Lowest level of a ridge on a quantum well with 250 meV barriers

In this cross-section the outer rectangles reach to infinity. The inner column is 6 nm wide, and the inner rows, from the top, 6 and 3 nm high.

  1    2    3
  4   [5]   6
 [7]  [8]  [9]
 10   11   12

Brackets mark the well material, with V = 0 and effective mass m = 0.067. Elsewhere V = 250 meV and m = 0.092. Bound the lowest level E of −∇·c∇ + V in the plane, where c = (38.1/m) meV·nm², and its binding energy below the continuum of the quantum wells. Then bound the probabilities of some well-occupied rectangles.

Bounds, including those on the binding energy and probabilities, are rounded outwards (lower ones down, upper ones up). Gaps, binding energies and the probabilities' ranges come from the printed bounds.

In meV and nm, c = 568.7 in the well and 414.1 outside. Motion along any one column or row costs at least that line's one-dimensional lowest level ε.

line | well widths | ε ≥
column 1, 4, 7, 10 | 3 nm | 125.4
column 2, 5, 8, 11 | 9 nm | 35.5
column 3, 6, 9, 12 | 3 nm | 125.4
row 1, 2, 3 | no well | 250
row 4, 5, 6 | 6 nm | 61
row 7, 8, 9 | unbounded | 0
row 10, 11, 12 | no well | 250

The outermost lines put the continuum's edge between 125.471 and 125.472. With ε as the potential along the other axis, and the smaller c throughout, the adiabatic bound is E ≥ 71.5 by columns and 68.6 by rows. Hard walls around a 6×9 nm rectangle give E ≤ 568.7×13π²/324 ≤ 225.3, too high to show binding.

Hersch's method gives each shared border its own number p, and adds p∫ψ² over that border to the energy on one side and −p∫ψ² on the other, which changes nothing in total. Each rectangle then separates into intervals with these Robin coefficients at their ends (c∂ψ/∂n + pψ = 0), and E is at least the lowest rectangle's level. The table gives each interval's two coefficients and its ground state, with rounded constants and coordinates measured within the rectangle, and adds up the exact levels, each rounded down.

rectangle | x ends: ground state | y ends: ground state | level ≥
1 | (open, −222): exp(0.536x) | (−142, open): exp(−0.343y) | 250 − 119.1 − 48.7 = 82.2
2 | (222, 222): sin(0.337x + 0.56) | (−298, open): exp(−0.720y) | 250 + 46.9 − 214.5 = 82.4
3 | (−222, open): exp(−0.536x) | (−142, open): exp(−0.343y) | 250 − 119.1 − 48.7 = 82.2
4 | (open, −232): exp(0.560x) | (−124, 142): sinh(0.298(6−y) + 1.3) | 250 − 130.0 − 36.9 = 83.1
5 | (232, 232): cos(0.308x − 0.92) | (20, 298): sin(0.221(6−y) + 0.40) | 53.9 + 27.8 = 81.7
6 | (−232, open): exp(−0.560x) | (−124, 142): sinh(0.298(6−y) + 1.3) | 250 − 130.0 − 36.9 = 83.1
7 | (open, −112): exp(0.197x) | (256, 124): cos(0.428y − 0.81) | −22.1 + 103.9 = 81.8
8 | (112, 112): cos(0.234x − 0.70) | (276, −20): sin(0.300y + 0.55) | 31.0 + 51.2 = 82.2
9 | (−112, open): exp(−0.197x) | (256, 124): cos(0.428y − 0.81) | −22.1 + 103.9 = 81.8
10 | (open, −60): exp(0.145x) | (open, −256): exp(0.618y) | 250 − 8.7 − 158.3 = 83.0
11 | (60, 60): cos(0.205x − 0.62) | (open, −276): exp(0.666y) | 250 + 17.4 − 184.0 = 83.4
12 | (−60, open): exp(−0.145x) | (open, −256): exp(0.618y) | 250 − 8.7 − 158.3 = 83.0

Hence E ≥ 81.7, set by rectangle 5. Subdividing tightens this. Each row below uses the optimal p on its grid for the lower bound, and Rayleigh–Ritz with piecewise biquadratic functions for the upper one. Those end in exponential tails.

parts per inner side | per open side | numbers p | lower | upper | gap/binding | time
1 | 1 | 17 | 82.10 | 88.92 | 16% | 5 ms
2 | 2 | 82 | 83.42 | 84.41 | 2.4% | 20 ms
4 | 4 | 356 | 83.82 | 84.05 | 0.55% | 40 ms
8 | 8 | 1480 | 83.958 | 84.015 | 0.14% | 0.2 s
16 | 17 | 6484 | 83.996 | 84.011 | 0.036% | 1.1 s

It binds by 41.460 to 41.476 meV (the table divides by the first), where the adiabatic bound allows 54.0 and the certificate 43.8.

Add a potential ±v where the ground state has probability P. As a trial state it gives E(±v) ≤ E ± vP, so with E ≤ 84.011, Hersch's lower bounds on E(+v) and E(−v) confine P.

place | v | E(+v) ≥ | E(−v) ≥ | proved range of P | best trial state
5 | 5 | 86.414 | 81.415 | 48.0% to 52.0% | 50.0%
8 | 5 | 85.219 | 82.657 | 24.1% to 27.1% | 25.7%
7 | 5 | 84.225 | 83.671 | 4.2% to 6.8% | 5.5%
4 | 5 | 84.145 | 83.766 | 2.6% to 4.9% | 3.8%
the barrier | 5 | 84.617 | 83.286 | 12.1% to 14.5% | 13.3%